Casimir bounds for a Heisenberg magnet in a field on an infinite decorated chain of three sites per cell

Site i has spin sᵢ and spin vector Sᵢ (ħ = 1). H is the sum of h over all shifts of the site numbers by multiples of 3. Enclose the ground-state energy per cell, e₀, for
  h = S₁·S₂ + S₁·S₄ + S₂·S₃ + S₂·S₄ + S₃·S₄ + S₃·S₅ − (5/2)(S₁ᶻ + S₂ᶻ + S₃ᶻ), with all spins 1/2

Bounds are rounded outwards (lower ones down, upper ones up). Percentages come from the rounded numbers as printed.

Giving each term its own lowest eigenvalue, e₀ ≥ −33/4. Larger blocks can do better, and the addition of angular momenta solves some of them. Translates of a term count as the same term.

If the spins of two groups of sites add up to p ≥ q, the scalar product of their spin vectors is at least −q(p + 1). Two groups of sites whose spins add up to p and q have, at total spin S, a scalar product of at least [S(S+1) − p(p+1) − q(q+1)]/2. When a block's field μ equals one of its allowed values of S, S(S+1)/2 − μS is least there. Allowing single bonds to take shares of the field, write h as the sum of the left sides in
  (3/4)S₄·S₁ ≥ −(3/4)·(1/2)·(3/2) = −9/16
  (1/4)[S₄·S₁ − (S₁ + S₄)ᶻ] ≥ (1/4)[(2 − 2·(3/4))/2 − 1] = −3/16
  S₄·S₂ ≥ −(1/2)·(3/2) = −3/4
  S₄·S₃ − (S₃ + S₄)ᶻ ≥ (2 − 2·(3/4))/2 − 1 = −3/4
  S₁·S₂ − (S₁ + S₂)ᶻ ≥ −3/4
  (1/2)S₅·S₃ ≥ −(1/2)·(1/2)·(3/2) = −3/8
  (1/2)[S₅·S₃ − (S₃ + S₅)ᶻ] ≥ (1/2)[(2 − 2·(3/4))/2 − 1] = −3/8
  S₂·S₃ − (S₂ + S₃)ᶻ ≥ −3/4
The shared terms add up: 3/4 + 1/4 = 1 for S₁·S₄; −(1/4)·2 − 1 − 1 = −5/2 for S₁ᶻ; −1 − 1/2 − 1 = −5/2 for S₃ᶻ, S₂ᶻ; 1/2 + 1/2 = 1 for S₃·S₅. So e₀ ≥ −9/2 = −4.5.

Allowing stars (a site with some of its neighbours), write h as the sum of the left sides in
  (1/3)[S₄·S₁ − (S₁ + S₄)ᶻ] ≥ (1/3)[(2 − 2·(3/4))/2 − 1] = −1/4
  (11/24)[S₄·S₂ − (S₂ + S₄)ᶻ] ≥ (11/24)[(2 − 2·(3/4))/2 − 1] = −11/32
  (11/12)[S₄·S₃ − (S₃ + S₄)ᶻ] ≥ (11/12)[(2 − 2·(3/4))/2 − 1] = −11/16
  (11/24)[S₁·S₂ − (S₁ + S₂)ᶻ] ≥ −11/32
  (19/24)[S₅·S₃ − (S₃ + S₅)ᶻ] ≥ (19/24)[(2 − 2·(3/4))/2 − 1] = −19/32
  (19/24)[S₂·S₃ − (S₂ + S₃)ᶻ] ≥ −19/32
  (1/4)S₄·(S₁ + S₂ + S₅ + S₇) ≥ −(1/4)·(1/2)·3 = −3/8
  (1/12)S₄·(S₁ + S₂ + S₃ + S₅ + S₇) ≥ −(1/12)·(1/2)·(7/2) = −7/48
  (5/24)S₅·(S₃ + S₄ + S₆ + S₇) ≥ −(5/24)·(1/2)·3 = −5/16
Here 1/3 + (1/4)·2 + (1/12)·2 = 1 for S₁·S₄; −(1/3)·2 − 11/24 − 11/12 − 11/24 = −5/2 for S₁ᶻ; 11/24 + 1/4 + 1/12 + 5/24 = 1 for S₂·S₄, S₁·S₂; −11/24 − 11/24 − 19/24 − 19/24 = −5/2 for S₂ᶻ; 11/12 + 1/12 = 1 for S₃·S₄; −11/12 − 19/24 − 19/24 = −5/2 for S₃ᶻ; 19/24 + 5/24 = 1 for S₃·S₅, S₂·S₃. So e₀ ≥ −175/48 ≥ −3.6459.

Over all pairs of a group with total spin S, Σ Sᵢ·Sⱼ = [S(S+1) − Σ sᵢ(sᵢ+1)]/2. Allowing fully connected groups, write h as the sum of the left sides in
  (1/2)[S₄·S₁ − (S₁ + S₄)ᶻ] ≥ −3/8
  (1/2)[S₅·S₃ − (S₃ + S₅)ᶻ] ≥ −3/8
  (1/2)[S₂·S₃ − (S₂ + S₃)ᶻ] ≥ −3/8
  (1/2)[S₁·S₂ + S₁·S₄ + S₂·S₄] ≥ (1/2)(3/4 − 3·(3/4))/2 = −3/8
  (1/2)[S₂·S₃ + S₂·S₄ + S₃·S₄ − (3/2)(S₂ + S₃ + S₄)ᶻ] ≥ (1/2)[(15/4 − 3·(3/4))/2 − 9/4] = −3/4
  (1/2)[S₃·S₄ + S₃·S₅ + S₄·S₅ − (3/2)(S₃ + S₄ + S₅)ᶻ] ≥ −3/4
Here 1/2 + 1/2 = 1 for S₁·S₄, S₃·S₅, S₂·S₃, S₁·S₂, S₂·S₄, S₃·S₄; −(1/2)·2 − (1/2)·(3/2) − (1/2)·(3/2) = −5/2 for S₁ᶻ; −1/2 − 1/2 − (1/2)·(3/2) − (1/2)·(3/2) = −5/2 for S₂ᶻ, S₃ᶻ. So e₀ ≥ −3. Allowing bipartite blocks (two groups with every bond between them) gains nothing.

For an upper bound, take the state, repeated every six sites, with
  S₇ and S₅ + S₈ + S₁₀ (spin 3/2) coupled to spin 1 up, with scalar product −5/4 and ⟨S₅ᶻ⟩ = ⟨S₈ᶻ⟩ = ⟨S₁₀ᶻ⟩ = 5/12, ⟨S₇ᶻ⟩ = −1/4
  S₃ᶻ = S₆ᶻ = 1/2
In a group of sites at its largest spin p, Sᵢ acts as sᵢ/p times the group's spin, and an inner bond gives sᵢsⱼ. The moments follow from a rule: if spins p and q are coupled to total spin S with Sᶻ = S, the first has the mean z component [S(S+1) + p(p+1) − q(q+1)]/(2S + 2). A bond between separate factors of the state gives ⟨Sᵢᶻ⟩⟨Sⱼᶻ⟩. Two cells give e₀ ≤ [−5/12 − 5/12 + (5/12)·(1/2) + 1/4 + (1/2)·(5/12) + (1/2)·(5/12) + (5/12)·(5/12) + (5/12)·(−1/4) + (5/12)·(1/2) − 5/12 + (1/2)·(−1/4) + (1/2)·(5/12) − (5/2)·2]/2 = −361/144 ≤ −2.5069.

Hence −3 ≤ e₀ ≤ −2.5069, a gap of 20% of the trial energy's depth below the spectrum's mean (at 0). A ring of 12 sites gives −2.610 (uncertified).